Testing second-order perturbation theory for a quadratic-plus-quartic potential in two dimensions

(a) A particle in two dimensions has H = −∇² + V with V = r⁴/5 + 11r²/10 (ħ²/2m = 1). E₀ is its lowest energy with angular momentum ℓ = 1. Let C be the energy through second order in P = r⁴/5 + r²/10. First order is too high and the second-order term is negative, which suggests E₀ ≥ C. Prove or refute this.
(b) As in (a), with V = r⁴/5 + 5r²/3 and P = r⁴/5 + 2r²/3.

Bounds are rounded outwards (lower ones down, upper ones up), and in the proof C is rounded towards E₀. Gaps and percentages come from the rounded numbers as printed.

(a) Writing ψ = re^(iθ)f(r) makes f a radial function in 4 dimensions, with ∇²f = f″ + 3f′/r and weight r³.

Without P the state is φ = e^(−r²/2), at energy 4. Averaging over the normalized φ², ⟨rⁿ⁺²⟩/⟨rⁿ⟩ = (n + 4)/2, so ⟨r²⟩ = 2, ⟨r⁴⟩ = 6, ⟨r⁶⟩ = 24 and ⟨r⁸⟩ = 120. Then the first order is ⟨r⁴/5 + r²/10⟩ = 6/5 + 1/5 = 7/5. The correction gφ solves −∇²g + 2rg′ = −r⁴/5 − r²/10 + 7/5, and matching powers gives g = −r⁴/40 − 7r²/40. The second order is
  ⟨g(P − 7/5)⟩ = ⟨−r⁸/200 − 3r⁶/80 + 7r⁴/400 + 49r²/200⟩ = −3/5 − 9/10 + 21/200 + 49/100 = −181/200
so C = 4 + 7/5 − 181/200 = 899/200 = 4.495.

For real W(r), integrating ‖f′ + Wf‖² by parts gives H = A†A + U, with A = d/dr + W and U = V + div W − W², where div W = W′ + 3W/r (it is enough to treat f that vanish near r = 0). As A†A ≥ 0, E₀ ≥ inf U, and a number lies under U if the difference can be written with no negative term. With W = ar, U = r⁴/5 + (11/10 − a²)r² + 4a, and inf U is largest near a = 1.31. For W = 4r/3,
  div W = 16/3 and W² = 16r²/9
  U = r⁴/5 − 61r²/90 + 16/3
  U − 19/4 = r⁴/5 − 61r²/90 + 7/12 = (1/5)(r² − 61/36)² + 59/6480 ≥ 0
so E₀ ≥ 19/4 = 4.75. That exceeds C, so the claim is true here.

Upper bound. The mean energy of any trial state is at least E₀. The state f = e^(−ar²/2) has ⟨rⁿ⁺²⟩/⟨rⁿ⟩ = (n + 4)/(2a), and kinetic energy 2a. So ⟨H⟩ = 2a + 6/(5a²) + 11/(5a), which has a minimum near a = 1.40, and a = 7/5 gives E₀ ≤ 14/5 + 30/49 + 11/7 = 1221/245 < 4.9837.

A more flexible state does better. Take f = (1 + 3r²/10)φ with φ = e^(−9r²/10), so that f′/φ = −27r³/50 − 6r/5. Averaging over the normalized φ², ⟨rⁿ⁺²⟩/⟨rⁿ⟩ = 5(n + 4)/18, so ⟨r²⟩ = 10/9, ⟨r⁴⟩ = 50/27, ⟨r⁶⟩ = 1000/243 and ⟨r⁸⟩ = 25000/2187. Then
  norm = ⟨9r⁴/100 + 3r²/5 + 1⟩ = 1/6 + 2/3 + 1 = 11/6
  kinetic = ⟨729r⁶/2500 + 162r⁴/125 + 36r²/25⟩ = 6/5 + 12/5 + 8/5 = 26/5
  potential = ⟨9r⁸/500 + 219r⁶/1000 + 43r⁴/50 + 11r²/10⟩ = 50/243 + 73/81 + 43/27 + 11/9 = 953/243
and E₀ ≤ (26/5 + 953/243)/(11/6) = 22166/4455 < 4.9756.

So 4.7500 ≤ E₀ ≤ 4.9756, a gap of 4.5% of the height above the bottom of the well. Numerically (uncertified) E₀ ≈ 4.97413. On the same scale the lower bound misses it by 4.5%, and the upper bounds 4.9837 and 4.9756 by 0.19% and 0.030%. C = 4.495 lies below the numerical E₀ by 9.6% of that scale.

(b) Without P the state is φ = e^(−r²/2), at energy 4. Averaging over the normalized φ², ⟨rⁿ⁺²⟩/⟨rⁿ⟩ = (n + 4)/2, so ⟨r²⟩ = 2, ⟨r⁴⟩ = 6, ⟨r⁶⟩ = 24 and ⟨r⁸⟩ = 120. Then the first order is ⟨r⁴/5 + 2r²/3⟩ = 6/5 + 4/3 = 38/15. The correction gφ solves −∇²g + 2rg′ = −r⁴/5 − 2r²/3 + 38/15, and matching powers gives g = −r⁴/40 − 19r²/60. The second order is
  ⟨g(P − 38/15)⟩ = ⟨−r⁸/200 − 2r⁶/25 − 133r⁴/900 + 361r²/450⟩ = −3/5 − 48/25 − 133/150 + 361/225 = −811/450
so C = 4 + 38/15 − 811/450 = 2129/450 < 4.7312.

With W = ar, U = r⁴/5 + (5/3 − a²)r² + 4a, and inf U is largest near a = 1.48. For W = 3r/2,
  div W = 6 and W² = 9r²/4
  U = r⁴/5 − 7r²/12 + 6
  U − 89/16 = r⁴/5 − 7r²/12 + 7/16 = (1/5)(r² − 35/24)² + 7/576 ≥ 0
so E₀ ≥ 89/16 = 5.5625. That exceeds C, so the claim is true here.

Upper bound. The state f = e^(−ar²/2) has ⟨rⁿ⁺²⟩/⟨rⁿ⟩ = (n + 4)/(2a), and kinetic energy 2a. So ⟨H⟩ = 2a + 6/(5a²) + 10/(3a), which has a minimum near a = 1.56, and a = 8/5 gives E₀ ≤ 16/5 + 15/32 + 25/12 = 2761/480 < 5.7521.

A more flexible state does better. Take f = (1 + r²/3)φ with φ = e^(−r²), so that f′/φ = −2r³/3 − 4r/3. Averaging over the normalized φ², ⟨rⁿ⁺²⟩/⟨rⁿ⟩ = (n + 4)/4, so ⟨r²⟩ = 1, ⟨r⁴⟩ = 3/2, ⟨r⁶⟩ = 3 and ⟨r⁸⟩ = 15/2. Then
  norm = ⟨r⁴/9 + 2r²/3 + 1⟩ = 1/6 + 2/3 + 1 = 11/6
  kinetic = ⟨4r⁶/9 + 16r⁴/9 + 16r²/9⟩ = 4/3 + 8/3 + 16/9 = 52/9
  potential = ⟨r⁸/45 + 43r⁶/135 + 59r⁴/45 + 5r²/3⟩ = 1/6 + 43/45 + 59/30 + 5/3 = 214/45
and E₀ ≤ (52/9 + 214/45)/(11/6) = 316/55 < 5.7455.

So 5.5625 ≤ E₀ ≤ 5.7455, a gap of 3.2% of the height above the bottom of the well. Numerically (uncertified) E₀ ≈ 5.74412. On the same scale the lower bound misses it by 3.2%, and the upper bounds 5.7521 and 5.7455 by 0.14% and 0.024%. C ≈ 4.73111 lies below the numerical E₀ by 18% of that scale.